Inner projections for two particles on a sphere, with Rydberg-dressed repulsion

Two spin-½ fermions on the surface of a sphere in ℝ³ have H = −½(∇₁² + ∇₂²) + V, with V = 30/(1 + r⁶) along the chord r, for unit radius. E is the second level of symmetry ³D°, whose states are functions of r times (x₁y₂ − x₂y₁)(z₁ + z₂) + (x₁z₂ − x₂z₁)(y₁ + y₂).

Bounds are rounded outwards (lower ones down, upper ones up). Gaps come from the printed numbers.

Write the state as f(r) times the free state with orbital momenta 1 and 2. On f, H = 4 + K + V, and means ⟨…⟩ have the weight r³(4 − r²)² on [0, 2]. Here Krᵏ = ¼k(k + 8) rᵏ − k(k + 2) rᵏ⁻², so Kr² = −8 + 5r², Kr³ = −15r + (33/4)r³ and Kr⁴ = −24r² + 12r⁴. Its levels are 0, 5, 12, 21, 32, … ⟨Krᵏ⟩ = 0 and ⟨r⟩ = 128/105 give ⟨r²⟩ = 8/5, ⟨r³⟩ = 512/231, ⟨r⁴⟩ = 16/5, ⟨r⁵⟩ = 2048/429, ⟨r⁶⟩ = 256/35, ⟨r⁷⟩ = 8192/715, ⟨r⁸⟩ = 128/7, ⟨r⁹⟩ = 32768/1105, ⟨r¹⁰⟩ = 1024/21, ⟨r¹¹⟩ = 131072/1615, ⟨r¹²⟩ = 2048/15, ⟨r¹³⟩ = 524288/2261 and ⟨r¹⁴⟩ = 65536/165.

Schwarz's inequality gives V ≥ |g⟩⟨g|/⟨g²/V⟩ for any g. Choosing g = (K − ε)f makes this weaker repulsion solvable: it lifts as many of K's levels above ε as the quadratic form G = ⟨fg⟩ + ⟨g²/V⟩ has negative directions. Try f = 1 − (5/8)r², with Kf = 5 − (25/8)r² and 1/V = (1 + r⁶)/30:
⟨f²⟩ = ⟨1 − (5/4)r² + (25/64)r⁴⟩ = 1 − 2 + 5/4 = 1/4
⟨(1 + r⁶)f²⟩ = ⟨1 − (5/4)r² + (25/64)r⁴ + r⁶ − (5/4)r⁸ + (25/64)r¹⁰⟩ = 1577/420.
So G = (1577/12600)(ε − 5)² − (1/4)(ε − 5), negative from 5.000 to 6.997. Hence E − 4 ≥ 6.997.

At ε = 13.052, two of three levels must be lifted:
f = 1 − 1.641r² + 0.8287r³ − 0.03449r⁴
g ≈ 0.076 − 12.4305r + 14.0411r² − 3.97942r³ + 0.0362835r⁴ (used unrounded)
⟨fg⟩ ≈ −0.3027
⟨g²/V⟩ ≈ 0.2080;
f = 1 − 9.302r² + 17.04r³ − 7.183r⁴
g = 61.364 − 255.6r + 247.291704r² − 81.82608r³ + 7.556516r⁴
⟨fg⟩ ≈ −19.5880
⟨g²/V⟩ ≈ 19.5854.
G ≈ [[−0.0947, 2.21×10⁻⁵], [2.21×10⁻⁵, −0.0026]] is negative definite, so E − 4 ≥ 13.052. Bazley's projection on 2, 3, 4, 8 and 16 of K's eigenfunctions gives 12.000, 12.359, 12.947, 13.11840 and 13.119022668.

Building f from the first n of 1, r², r³, …, with Rayleigh–Ritz in the same, encloses E − 4. Gaps are relative to V's shift of this level, about 8.12.
n | lower | upper | gap | time
3 | 11.99 | 14.52 | 31% | 10 ms
4 | 13.05 | 13.16 | 1.4% | 20 ms
6 | 13.1138 | 13.1197 | 0.073% | 30 ms
8 | 13.11825 | 13.11907 | 0.010% | 40 ms
12 | 13.119003 | 13.119024 | 0.00026% | 80 ms
16 | 13.11902228 | 13.11902272 | 5.4×10⁻⁶% | 0.14 s
24 | 13.11902270882 | 13.11902270895 | 1.6×10⁻⁹% | 0.29 s
So 17.11902270882 ≤ E ≤ 17.11902270895.